Heat-bath dynamics of the paths of a 3-state Markov chain

A doubly infinite sequence of the letters a, b, c is a stationary Markov chain, whose transition matrix is [[1,1,1], [2,0,1], [1,2,0]]/3. At rate 1 each site is redrawn given all the others. Bound the generator's gap Δ in equilibrium.

All bounds are rounded outwards (lower ones down, upper ones up). The percentage width comes from the printed bounds, as does the percentage after “at least”, which is rounded down.

Minus the generator is H = Σhᵢ, with projectors hᵢ = 1 − (conditional average over site i). In each context, with a dot for that site, the odds of a:b:c are
1:2:1 in a·a
1:0:2 in a·b
1:1:0 in a·c
2:0:1 in b·a
1:0:1 in b·b
1:4:0 in c·a
1:2:0 in c·c
Elsewhere its value is forced.
The moves connect all fillings of 2 or more sites, so only constants are invariant.

Path coupling gives Δ ≥ κ if a one-site difference between two copies always heals faster, by κ, than it spreads. The same update rule extends to forbidden configurations, so the copies may pass through those. The difference heals at rate 1, and spreads at the total variation by which it shifts a neighbour's law. When the site beyond is a, b, c, that is:
difference | left | right | worst total
a/b | 1/2, 1/6, 4/5 | 1/2, 1/6, 1/2 | 13/10
a/c | 1/4, 1/3, 2/15 | 3/10, 2/3, 1/6 | 1
b/c | 2/3, 1/2, 2/3 | 4/5, 1/2, 2/3 | 22/15
So κ = 1 − 22/15 = −7/15, which fails.

H² is H plus anticommutators, and only nearby ones can be negative. They obey {hᵢ,hⱼ} ≥ −c(hᵢ + hⱼ), with c the largest canonical correlation below 1 between the two sites, given the rest. The leading cases, one for each nonzero value:
context | joint weights | c²
a··a | [[1,2,1], [2,0,1], [1,4,0]] | 80x² − 35x + 1 = 0, x = (35 + √905)/160
a··b | [[1,0,2], [2,0,2], [1,0,0]] | 1/6
a··c | [[1,1,0], [2,0,0], [1,2,0]] | 23/72
b··a | [[2,4,2], [0,0,0], [1,4,0]] | 2/15
b··b | [[2,0,4], [0,0,0], [1,0,0]] | 4²/(6·1·3·4) = 2/9
b··c | [[2,2,0], [0,0,0], [1,2,0]] | 2²/(4·3·3·4) = 1/36
c··a | [[1,2,1], [4,0,2], [0,0,0]] | 7/18
c··b | [[1,0,2], [4,0,4], [0,0,0]] | 4²/(3·8·5·6) = 1/45
c··c | [[1,1,0], [4,0,0], [0,0,0]] | 4²/(2·4·5·1) = 2/5
So c ≤ 0.638: H² ≥ (1 − 2c)H has coefficient −0.276 and fails.

The transfer matrix on a, b, c is [[1,1,1], [2,0,1], [1,2,0]]/3. From (3x + 1)²(x − 1) = 0 its top eigenvalue is 1, with left vector (7, 5, 4) and right (1, 1, 1). So P(aa) = 7/48, P(ab) = 7/48, P(ac) = 7/48, P(ba) = 5/24, P(bc) = 5/48, P(ca) = 1/12, P(cb) = 1/6.

Upper bounds. A test function Σₓe^(ikx)uₓ gives Δ ≤ f/S, its Dirichlet form over its variance, per site. Below, [w] is 1 where the string w occurs and 0 elsewhere. For u = [b] − [c] at k = π, f sums probability × rate × |change|² over one direction of each move that contributes: a(b→a)a 7/72 × 1/4 × 1; a(b→a)c 7/144 × 1/2 × 1; a(c→a)a 7/144 × 1/4 × 1; a(c→a)b 7/72 × 1/3 × 1; a(c→b)a 7/144 × 1/2 × 4; b(c→a)a 5/144 × 2/3 × 1; b(c→a)b 5/72 × 1/2 × 1; c(b→a)a 1/9 × 1/5 × 1; c(b→a)c 1/18 × 1/3 × 1. S is the Fourier sum of the covariances at all distances. The best few distinct bounds from each length of string, with k the best multiple of π/2 or π/3 for each u:
u | mean | covariance at distance 0, 1, … | k | S | f | Δ ≤
[b] | 5/16 | 55/256, −25/256, 95/2304 | π | 35/64 | 491/4320 | 0.208
[c] | 1/4 | 3/16, −1/16, 1/48 | π | 3/8 | 73/576 | 73/216
[a] − [b] | 1/8 | 47/64, −43/192, 13/192 | π | 11/8 | 4183/8640 | 0.353
[b] − [c] | 1/16 | 143/256, −211/768, 31/256 | π | 97/64 | 2497/8640 | 0.191
[ba] | 5/24 | 95/576, −25/576, 5/1728 | π | 35/144 | 139/1080 | 278/525
[cb] | 1/6 | 5/36, −1/36, 1/108 | π | 2/9 | 233/2160 | 233/480
[acb] | 7/72 | 455/5184, −49/5184, −49/5184 | 2π/3 | 59/504 | 0.0919 | 0.786
[bac] | 5/72 | 335/5184, −25/5184, −25/5184 | 2π/3 | 905/10584 | 781/12960 | 0.705
Optimizing u on 2, 3, 4, 5, 6 sites (4, 10, 24, 58, 140 parameters, 0.1 s) gives Δ ≤ 0.179, 0.1644, 0.16367, 0.16362, 0.16361 at k = π.

Lower bounds. Let εₘ be the least nonzero level of m consecutive terms with the worst fixed boundary. Terms more than 1 apart commute, so their products are ≥ 0, and ‖h‖ ≤ 1. Squaring the block and adding its translates, as Knabe did, then gives Δ ≥ (mεₘ − 1)/(m − 1). Gosset and Mozgunov's weights j(m + 1 − j) on the terms give (28/27)(ε₆ − 3/28) at m = 6. A semidefinite program also finds a γ for which H² − γH splits into positive m-term pieces and positive distant products, so Δ ≥ γ.
m | largest matrix | εₘ ≥ | that boundary | Knabe | Gosset–Mozgunov | unknowns in the program | γ | seconds
2 | 7 | 0.3622 | a…a | none | none | 9 | fails (≈ −0.22) | 0.03
3 | 17 | 0.2495 | a…a | none | none | 79 | 0.109 | 0.07
4 | 41 | 0.2242 | a…a | none | 0.0288 | 528 | 0.1584 | 0.2
5 | 99 | 0.2045 | a…c | 0.00562 | 0.0674 | 3244 | 0.16327 | 8
6 | 239 | 0.1943 | a…c | 0.0331 | 0.0903 | – | not run | 0.1

So 0.16327 ≤ Δ ≤ 0.16361, a width of 0.21% of the upper bound. The level ε₆ exceeds Δ by at least 18%.